Making a bootstrap see the offset charge of a loop of three Josephson junctions

Superconducting islands 1 and 2 and the ground, 0, are joined by the junctions 1–0 (area 0.75), 1–2 (flux phase π) and 2–0. A junction of the default area, 1, has capacitance C and Josephson energy 3, in units of e²/2C. A further capacitance 0.5C joins 1–2. H = 4(n − g)ᵀc⁻¹(n − g) + V, where c is the capacitance matrix in units of C, nⱼ = −i ∂/∂φⱼ counts Cooper pairs, with no cut-off, the offset charges are g = (0.1, 0.5), and
  V = −2.25 cos φ₁ − 3 cos φ₂ + 3 cos(φ₁ − φ₂).
Bound the ground energy E₀.

Bounds, including those on the charging energy, ε and the shift, are rounded outwards (lower ones down, upper ones up). Gaps and percentages come from the printed numbers.

Here c = [2.25, −1.5; −1.5, 2.5], so the charging energy at g = 0 is (80n₁² + 96n₁n₂ + 72n₂²)/27. With the offsets it is (400n₁² + 480n₁n₂ + 360n₂² − 320n₁ − 408n₂ + 118)/135. With uⱼ = exp(iφⱼ), n − g has the same commutators as n, so squares alone can't prove more than the ground energy at g = 0. But charges are integers, which makes each of these products P nonnegative:
  n₁(n₁ − 1), n₂(n₂ − 1), (n₁ + n₂)(n₁ + n₂ − 1), (n₁ − n₂)(n₁ − n₂ + 1)

Subtracting
  (n₁ + n₂)(n₁ + n₂ − 1)
leaves the charging energy (265n₁² + 210n₁n₂ + 225n₂² − 185n₁ − 273n₂ + 118)/135, which is at least 0.2322 for all real n. Its offset can only raise the energy, so E₀ ≥ 0.2322 + min ε, where ε is the local energy of any exp F under (53n₁² + 42n₁n₂ + 45n₂²)/27 + V. Take
  F = 0.46 cos φ₁ + 0.72 cos φ₂ − 0.68 cos(φ₁ − φ₂)
  ∂₁F = −0.46 sin φ₁ + 0.68 sin(φ₁ − φ₂)
  ∂₂F = −0.72 sin φ₂ − 0.68 sin(φ₁ − φ₂)
  ε = (−151093 − 123098 cos φ₁ − 192952 cos φ₂ + 28037 cos 2φ₁ + 34776 cos(φ₁ + φ₂) + 179824 cos(φ₁ − φ₂) + 58320 cos 2φ₂ − 50048 cos(2φ₁ − φ₂) − 58752 cos(φ₁ − 2φ₂) + 64736 cos(2φ₁ − 2φ₂))/135000
A sum of squares proves ε ≥ −2.48, so E₀ ≥ −2.2478. With more harmonics,
  F = 0.45 cos φ₁ + 0.86 cos φ₂ − 0.77 cos(φ₁ − φ₂) − 0.04 cos 2φ₂ + 0.03 cos(φ₁ − 2φ₂) − 0.03 cos(2φ₁ − 2φ₂)
  ε = (−778406 − 413952 cos φ₁ − 525360 cos φ₂ + 105021 cos 2φ₁ + 132972 cos(φ₁ + φ₂) + 507712 cos(φ₁ − φ₂) + 185850 cos 2φ₂ − 196992 cos(2φ₁ − φ₂) − 15120 cos(φ₁ + 2φ₂) − 196056 cos(φ₁ − 2φ₂) − 61920 cos 3φ₂ + 200594 cos(2φ₁ − 2φ₂) + 65172 cos(φ₁ − 3φ₂) + 2880 cos 4φ₂ − 17280 cos(3φ₁ − 2φ₂) − 61728 cos(2φ₁ − 3φ₂) − 3312 cos(φ₁ − 4φ₂) + 51744 cos(3φ₁ − 3φ₂) + 3645 cos(2φ₁ − 4φ₂) − 2880 cos(3φ₁ − 4φ₂) + 2016 cos(4φ₁ − 4φ₂))/540000
Now ε ≥ −2.33, so E₀ ≥ −2.0978. On the charge states (−1, 2), (0, 0), (0, 1), (1, −1), (1, 0),
  H = [502/135, 0, 1.5, 0, 0; 0, 118/135, −1.5, 1.5, −1.125; 1.5, −1.5, 14/27, 0, 1.5; 0, 1.5, 0, 3.6, −1.5; 0, −1.125, 1.5, −1.5, 22/15],
and the vector (−0.29, 0.63, 1, −0.31, −0.43) gives E₀ ≤ −1.49.

Level L imposes ⟨O†O⟩ ≥ 0 on products of up to L of V's exponentials, or up to L − 1 and one charge, and ⟨O†PO⟩ ≥ 0 on products of up to L − 1. The duals are checked exactly. The gap is the distance to the best upper bound, relative to the shift E₀(g) − E₀(0) ≈ 0.215.

L | free moments | lower bound without P | with P | gap | seconds
1 | 20 | −2.44 | −2.38 | 2.9 | 0.04
2 | 98 | −1.9937 | −1.8003 | 0.23 | 0.4
3 | 248 | −1.9676 | −1.7599 | 0.045 | 7

A trial state with all |nⱼ| ≤ 15 gives E₀ ≤ −1.7503. At g = 0, the last bound without P and a similar trial state put E₀(0) in [−1.9676, −1.9655], so the shift lies in [0.2056, 0.2173]. At level 2 the heaviest term with P is about 1.1 O†PO, with P = (n₁ + n₂)(n₁ + n₂ − 1) and O ≈ 1 − 0.1u₁ − 0.2u₂ − 0.1u₂⁻¹ − 0.1u₁⁻¹ − 0.2u₁u₂⁻¹ − 0.1u₁⁻¹u₂, rounded to tenths and without any smaller terms.

kept at level 2 (selected cases) | lower bound | part of the full gain
no P | −1.9937 | 0%
only ⟨P⟩ ≥ 0 | −1.9429 | 26.3%
only single islands' P | −1.9405 | 27.5%
only P = n₁(n₁ − 1) | −1.9897 | 2.1%
only P = n₂(n₂ − 1) | −1.9407 | 27.4%
only P = (n₁ + n₂)(n₁ + n₂ − 1) | −1.8139 | 93.0%
everything | −1.8003 | 100%

The last optimum without P has ⟨n⟩ = g, and its least ⟨P⟩ is ⟨(n₁ + n₂)(n₁ + n₂ − 1)⟩ = −0.10, which no integer charge allows.

As the first offset varies:

g₁ | E₀, from level 2 and a trial state
0 | [−1.789, −1.736]
0.2 | [−1.823, −1.782]
0.3 | [−1.855, −1.816]
0.4 | [−1.879, −1.841]